Rotational levels of ⁸⁵Rb¹⁹F up to J = 80

For the ¹Σ⁺ state of ⁸⁵Rb¹⁹F, let ρ = r/(2.344 Å) > 0 be the scaled bond length and z = 1 − 1/ρ. At rotational quantum number J, in cm⁻¹,

H_J = 0.1976(−d²/dρ² + J(J + 1)/ρ²) + V, V = 173200z² − 212000z³ − 77000z⁴ − 121000z⁵ + 4500000z⁶.

The constant B = 0.1976 belongs to the reduced mass 15.525 u. V was fitted to CCSD(T)/def2-TZVPP energies from 2.08 to 2.79 Å (rms error 1 cm⁻¹ about its unrounded minimum) and made to keep a single well outside that range; the rounded numbers define H_J.

Bound the lowest eigenvalue E(J) for J ≤ 80, and the rotational constant B₀ = 0.1976⟨1/ρ²⟩ of the J = 0 state. All claims are about this model, not about experiment.

Bounds, including the coefficients of linear ones, the range of B₀'s percentage change and any figure marked "at least", are rounded outwards (lower ones down, upper ones up). Gaps and percentages come from the printed numbers.

By Sturm's theorem V ≥ 131060z² for all z < 1. The right side is Kratzer's potential, 131060/ρ² − 262120/ρ + 131060. Its 1/ρ² term joins the centrifugal one, leaving a Coulomb problem at any J. With g = 131060/0.1976 = 663259.109 and n = ½ + √(g + (J + ½)²),

E(J) ≥ 131060·(1 − g/n²).

At J = 0, n = 814.907367 and E ≥ 160.8; at J = 80, n = 818.876050 and E ≥ 1426.5. The curve 131000z², also under V and with its own g = 662955.466, gives a lower bound β on the next level when n is raised by 1.

Trial functions ρ^p exp(−bρ) have rational moments. For J = 0 take p = 934.9 and b = 933, so that (1869.8 − k)⟨zᵏ⁺¹⟩ = (3.8 − 2k)⟨zᵏ⟩ + k⟨zᵏ⁻¹⟩ and ⟨z⟩ = 0.00203, ⟨z²⟩ = 0.00053706, ⟨z³⟩ = 2.12×10⁻⁶, ⟨z⁴⟩ = 8.61×10⁻⁷, ⟨z⁵⟩ = 2.60×10⁻⁹ and ⟨z⁶⟩ = 2.30×10⁻⁹. The kinetic energy is 0.1976·933²/1868.8 = 92.042 and ⟨V⟩ = 93.019 − 0.449 − 0.066 − 0.0003 + 0.010. The sum ε, rounded up below, is an upper bound, and with the variance σ² Temple's lower bound is ε − σ²/(β − ε).

J | Kratzer's bound | p | b | ε | σ² | β | Temple's bound
0 | 160.8 | 934.9 | 933 | 184.56 | 41.7 | 481.3 | 184.41
20 | 243.6 | 934.4 | 932 | 267.22 | 41.7 | 563.8 | 267.07
40 | 483.4 | 933.7 | 930 | 506.86 | 41.4 | 802.8 | 506.71
60 | 878.7 | 929.8 | 924 | 902.17 | 41.6 | 1196.6 | 902.02
80 | 1426.5 | 925.8 | 917 | 1450.94 | 41.4 | 1742.4 | 1450.79

At J = 80 the gap between the bounds, relative to the rotational energy 1266, is 1.9% with Kratzer's curve (200 ms) and 0.012% with Temple's (60 ms, given β). Mixing in the powers ρ^(p−2) to ρ^(p+2) gives [1450.896829, 1450.896910], or 6.4×10⁻⁶% (3 ms, given β, p and b), and with ρ^(p−4) to ρ^(p+4) the gap is 7.9×10⁻⁸% (5 ms). Those nine functions give 184.518267 ≤ E(0) ≤ 184.518268, 267.174161 ≤ E(20) ≤ 267.174162, 506.817827 ≤ E(40) ≤ 506.817828, 902.124769 ≤ E(60) ≤ 902.124770 and 1450.896898 ≤ E(80) ≤ 1450.896899.

H_J is linear in λ = J(J + 1), so E is a minimum of linear functions and concave in λ. It lies above the chord from λ = 0 to 6480, and below the line given by the J = 0 trial function, whose ⟨1/ρ²⟩ is 1866²/(1869.8·1868.8). For all 81 values of J at once,

184.518 + 0.195428λ ≤ E(J) ≤ 184.56 + 0.196903λ.

At J = 40 (λ = 1640) this reads 505.01992 ≤ E ≤ 507.48092. The chord loses 1.8 there, against 23 for Kratzer's curve.

B₀ is the slope at λ = 0, so it lies between the slopes of the chords on either side. The operator is just as well defined for the unphysical λ = ±¼. Thirteen functions give E ≥ 184.469043997 at λ = −¼, E ≤ 184.518267660 at 0 and E ≥ 184.567491293 at ¼, so 0.19689453 ≤ B₀ ≤ 0.19689466. Zero-point motion thus changes the rotational constant of ⁸⁵Rb¹⁹F by −0.3571% to −0.3569%. Dunham's first-order estimate, with ω = 2√(0.1976·173200) and a₁ = −212000/173200 − 2, is B + 3B²(1 + a₁)/ω = 0.19689590, too high by at least 1.2×10⁻⁶.

Concavity also makes the rigid rotor E(0) + B₀λ an upper bound. Its certified excess, beside the usual centrifugal estimate (0.1976²/173200)λ², is:

J | excess | estimate
20 | [0.039807, 0.039865] | 0.0397672
40 | [0.60746, 0.60769] | 0.60634
60 | [3.02747, 3.02796] | 3.01987
80 | [9.49792, 9.49877] | 9.4662

At J = 80 the estimate is too low by at least 0.031.

Gaps and ratios use the printed bounds unless stated. Intermediate decimals and uncertified values are each rounded from full precision.